A relativistic kinetic energy with a quartic potential in three dimensions

(a) A particle in three dimensions has H = √(p² + M²) + V with M = 0 and V = r⁴/2 + r³/4 + r (ħ = c = 1). Enclose its lowest energy E₀ with angular momentum ℓ = 1.
(b) As in (a), with M = 1.
(c) As in (a), with M = 2.

Bounds are rounded outwards (lower ones down, upper ones up), and Kato's constant is rounded down. Gaps and percentages come from the rounded numbers as printed.

(a) Writing ψ = rYf(r), with Y a spherical harmonic, makes f a radial function in 5 dimensions, on which |p| acts as it does there. As e^(−t|p|) preserves positivity, Barta's |p| ≥ (|p|φ)/φ holds for φ > 0. On the Poisson kernel b(b² + r²)^(−3), and on its integral over b, |p| acts as −∂/∂b.

Kato's inequality has the constant π/2 > 25/16 here, so |p| ≥ (25/16)/r. With U = V + (25/16)/r,
  r(U − 3) = r⁵/2 + r⁴/4 + r² − 3r + 25/16 = r(r − 2/3)²(r²/2 + 11r/12 + 1) + (52/27)(r − 93/104)² + 7/312 ≥ 0
so E₀ ≥ 3.

φ = (9/16 + r²)^(−2) gives |p| ≥ 3/(9/16 + r²). With U = V + 3/(9/16 + r²),
  (16r² + 9)(U − 71/20) = 8r⁶ + 4r⁵ + 9r⁴/2 + 73r³/4 − 284r²/5 + 9r + 321/20 = (r − 7/8)²(8r⁴ + 18r³ + 239r²/8 + 227r/4 + 1571/80) + (1/512)(r − 107/5)² + 3087/25600 ≥ 0
so E₀ ≥ 71/20 = 3.55.

φ = (25/16 + r²)^(−3) gives |p| ≥ (25/4 − 4r²/5)/(25/16 + r²). With U = V + (25/4 − 4r²/5)/(25/16 + r²),
  (16r² + 25)(U − 93/25) = 8r⁶ + 4r⁵ + 25r⁴/2 + 89r³/4 − 1808r²/25 + 25r + 7 = (r − 4/5)²(8r⁴ + 84r³/5 + 1713r²/50 + 33157r/500 + 175/16) + 1837r²/2000 + 369r/6250 ≥ 0
so E₀ ≥ 93/25 = 3.72.

Upper bound. The state f = e^(−a²r²/2) has ⟨H⟩ = 8a/(3√π) + 35/(8a⁴) + 2/(√π·a³) + 8/(3√π·a). That is least near a = 1.86, and a = 2 gives E₀ ≤ 16/(3√π) + 35/128 + 1/(4√π) + 4/(3√π) < 4.18.

So 3.72 ≤ E₀ ≤ 4.18, a gap of 11% of the height above M + min V (4.15). Numerically (uncertified) E₀ ≈ 4.148. On the same scale the lower bounds 3.00, 3.55 and 3.72 miss it by 28%, 14% and 10%, and the upper by 0.77%.

(b) By Cauchy–Schwarz, √(p² + M²) ≥ k|p| + M√(1 − k²) for 0 ≤ k ≤ 1.

Kato's inequality has the constant π/2 > 25/16 here, so |p| ≥ (25/16)/r. With k = 12/13 and U = V + (12/13)((25/16)/r),
  r(U − 23/8) = r⁵/2 + r⁴/4 + r² − 23r/8 + 75/52 = r(r − 2/3)²(r²/2 + 11r/12 + 1) + (52/27)(r − 717/832)² + 479/39936 ≥ 0
so E₀ ≥ 23/8 + 5/13 = 339/104 > 3.25.

φ = (25/36 + r²)^(−2) gives |p| ≥ (10/3)/(25/36 + r²). With k = 12/13 and U = V + (12/13)((10/3)/(25/36 + r²)),
  (36r² + 25)(U − 41/12) = 18r⁶ + 9r⁵ + 25r⁴/2 + 169r³/4 − 123r² + 25r + 3955/156 = (r − 5/6)²(18r⁴ + 39r³ + 65r² + 247r/2 + 2373/65) + 2777r²/2340 + 77r/936 ≥ 0
so E₀ ≥ 41/12 + 5/13 = 593/156 > 3.80.

φ = (36/25 + r²)^(−3) gives |p| ≥ (6 − 5r²/6)/(36/25 + r²). With k = 12/13 and U = V + (12/13)((6 − 5r²/6)/(36/25 + r²)),
  (25r² + 36)(U − 53/15) = 25r⁶/2 + 25r⁵/4 + 18r⁴ + 34r³ − 4195r²/39 + 36r + 732/65 = (r − 4/5)²(25r⁴/2 + 105r³/4 + 52r² + 10425r/104 + 915/52) + 83r³/520 + 7583r²/3900 ≥ 0
so E₀ ≥ 53/15 + 5/13 = 764/195 > 3.91.

Upper bound. The state f = e^(−a²r²/2) has ⟨H⟩ ≤ √(5a²/2 + 1) + 35/(8a⁴) + 2/(√π·a³) + 8/(3√π·a), by concavity of the root. That is least near a = 1.86, and a = 2 gives E₀ ≤ √11 + 35/128 + 1/(4√π) + 4/(3√π) < 4.49.

So 3.91 ≤ E₀ ≤ 4.49, a gap of 17% of the height above M + min V (3.34). Numerically (uncertified) E₀ ≈ 4.338. On the same scale the lower bounds 3.25, 3.80 and 3.91 miss it by 33%, 16% and 13%, and the upper by 4.6%.

(c) Kato's inequality has the constant π/2 > 25/16 here, so |p| ≥ (25/16)/r. With k = 4/5 and U = V + (4/5)((25/16)/r),
  r(U − 8/3) = r⁵/2 + r⁴/4 + r² − 8r/3 + 5/4 = (r − 3/4)²(r³/2 + 80r²/81 + 32r/27 + 20/9) + r⁴/81 + 13r³/864 ≥ 0
so E₀ ≥ 8/3 + 6/5 = 58/15 > 3.86.

φ = (16/25 + r²)^(−2) gives |p| ≥ (16/5)/(16/25 + r²). With k = 4/5 and U = V + (4/5)((16/5)/(16/25 + r²)),
  (25r² + 16)(U − 25/8) = 25r⁶/2 + 25r⁵/4 + 8r⁴ + 29r³ − 625r²/8 + 16r + 14 = (r − 4/5)²(25r⁴/2 + 105r³/4 + 42r² + 397r/5 + 175/8) + 4r²/25 + 23r/125 ≥ 0
so E₀ ≥ 25/8 + 6/5 = 173/40 > 4.32.

φ = (36/25 + r²)^(−3) gives |p| ≥ (6 − 5r²/6)/(36/25 + r²). With k = 4/5 and U = V + (4/5)((6 − 5r²/6)/(36/25 + r²)),
  (25r² + 36)(U − 16/5) = 25r⁶/2 + 25r⁵/4 + 18r⁴ + 34r³ − 290r²/3 + 36r + 24/5 = (r − 3/4)²(25r⁴/2 + 3296r³/135 + 5984r²/135 + 3904r/45 + 128/15) + 79r⁵/135 + 2821r⁴/864 ≥ 0
so E₀ ≥ 16/5 + 6/5 = 22/5 = 4.4.

Upper bound. The state f = e^(−a²r²/2) has ⟨H⟩ ≤ √(5a²/2 + 4) + 35/(8a⁴) + 2/(√π·a³) + 8/(3√π·a), by concavity of the root. That is least near a = 1.92, and a = 2 gives E₀ ≤ √14 + 35/128 + 1/(4√π) + 4/(3√π) < 4.91.

So 4.40 ≤ E₀ ≤ 4.91, a gap of 18% of the height above M + min V (2.82). Numerically (uncertified) E₀ ≈ 4.818. On the same scale the lower bounds 3.86, 4.32 and 4.40 miss it by 34%, 18% and 15%, and the upper by 3.3%.